Stability against breakup of charges (+2, +3, −2, −2) of masses (5, 1.5, 1, 1)

Four point charges move in continuous three-dimensional space, with H = Σ pᵢ²/2mᵢ + Σᵢ<ⱼ qᵢqⱼ/rᵢⱼ and ħ = 1. Particles 1 to 4 have charges +2, +3, −2, −2 and masses 5, 1.5, 1, 1. E is the bottom of the spectrum, at zero total momentum, with identical particles symmetric in space. Labels such as 13 name groups of particles. Is there a bound state, and by how much?

All bounds are rounded outwards (lower ones down, upper ones up), with T and the required −V rounded up. Percentages come from the printed numbers and, except the first trial function's, are rounded down.

By the HVZ theorem the continuum starts at the lowest breakup into two fragments. A trial energy proves binding only against lower bounds on those. A fragment with no attraction counts as 0, and a pair with attraction −g/r and ν = 1/mᵢ + 1/mⱼ has −g²/(2ν). Triples are bounded below by a verified local energy (Barta) or by their pairs. Upper bounds come from Gaussians or from their own breakups. Rounded outwards:
13, 14: g = 4, ν = 1.2, energy [−6.6667, −6.6666]
23, 24: g = 6, ν = 5/3, energy −10.8
123, 124: [−10.8140, −10.8000], not shown to be below its pair 23
134: [−7.0231, −6.9839], at least 4.7% below its pair 13
234: [−14.0508, −14.0163], at least 29% below its pair 23

The breakups, up to symmetry, are:
fragments | their charges | energy
13 + 24 | 0, +1 | [−17.4667, −17.4666]
234 + 1 | −1, +2 | [−14.0508, −14.0163]
123 + 4 | +3, −2 | [−10.8140, −10.8000]
134 + 2 | −2, +3 | [−7.0231, −6.9839]
12 + 34 | +5, −4 | 0
The lowest is 13 + 24.

A first trial function is exp(−Σ aᵢⱼrᵢⱼ²), with a₁₃ = a₁₄ = 0.95, a₂₃ = a₂₄ = 1.9 and the rest zero. Its kinetic energy is (3/2)Σaν ≈ (3/2)(2 × 0.95 × 1.2 + 2 × 1.9 × 5/3) ≈ 12.92. Each ⟨1/r⟩ is √(8/(πΩ)), where Ω is the pair's resistance in a network of conductances aᵢⱼ: Ω₁₂ = 0.7895, Ω₁₃ = Ω₁₄ = 0.7018, Ω₂₃ = Ω₂₄ = 0.4386, Ω₃₄ = 0.7018. The potential energy is 6 × 1.796 − 8 × 1.905 − 12 × 2.410 + 4 × 1.905 ≈ −25.76. The total, about −12.84, is 26% short of −17.4667.

Sums of such Gaussians, symmetrized and with every aᵢⱼ locally optimized as a random search adds terms, under a growing cap on their widths, give in ball arithmetic the upper bounds U. Margins are relative, and rounded down.
Gaussians | U | margin below −17.4667 | seconds
1 | −14.82 | −15.2% | 0.02
3 | −17.01 | −2.62% | 0.09
8 | −17.90 | 2.48% | 0.3
20 | −18.1663 | 4.00% | 1.1
60 | −18.2215 | 4.32% | 2.8
200 | −18.2259 | 4.34% | 14

U first passes −17.4667 with eight Gaussians. The system is bound, by at least 0.759. A separate splitting of H into triples gives E ≥ −20.314, so the binding energy is at most 2.85.

In the last trial state (⟨1/r⟩ is rounded so as to raise the energy, and ⟨r⟩ is uncertified):
pairs | qᵢqⱼ | ⟨1/r⟩ | ⟨r⟩ | ⟨r⟩ of the pair alone
12 | +6 | 1.5291 | 0.817 | –
13, 14 | −4 | 2.4210 | 0.647 | 0.450
23, 24 | −6 | 2.7318 | 0.599 | 0.417
34 | +4 | 1.6309 | 0.820 | –
Its potential energy is thus V ≤ −36.451, and its kinetic energy is found to be T ≤ 5.5841/m₁ + 7.3210/m₂ + 6.1143/m₃ + 6.1143/m₄. For other masses the same state, best dilated, gives E ≤ −V²/(4T). That proves binding if it's below each breakup whose fragments don't have opposite charges, since a 1/r tail binds any that do. For example:
change | T | E ≤ | those breakups ≥ | verdict
m₁ × 0.8 | 18.506 | −17.949 | −17.200 (13 + 24) | bound
m₁ × 1.25 | 18.003 | −18.450 | −17.697 (13 + 24) | bound
m₂ × 0.8 | 19.447 | −17.080 | −16.485 (13 + 24) | bound
m₂ × 1.25 | 17.250 | −19.256 | −18.406 (13 + 24) | bound
m₃ × 0.8 | 19.755 | −16.814 | −16.318 (13 + 24) | bound
m₃ × 1.25 | 17.004 | −19.534 | −18.940 (14 + 23) | bound
m₃ and m₄ × 0.8 | 21.284 | −15.606 | −14.909 (13 + 24) | bound
m₃ and m₄ × 1.25 | 15.781 | −21.048 | −20.273 (13 + 24) | bound
At the original masses it's enough that −V ≥ 35.686 > √(4 × 18.227 × 17.4667). The repulsions add up to at most 15.70 and can only raise thresholds, so they could all be 4.8% stronger.

Suppose that only one level of the trial state's symmetry lay below ρ = −17.4667, which isn't proved. With the state's variance of 6.62 and ρ − U ≥ 0.759, Temple's inequality would give E ≥ −18.22591 − 6.62/0.759 ≥ −26.95, no better than −20.314. A further calculation, which weights the residual by the inverse kinetic energy (Lehmann and Goerisch), would give −18.23420. Without the hypothesis, this shows only that some level lies between that value and ρ.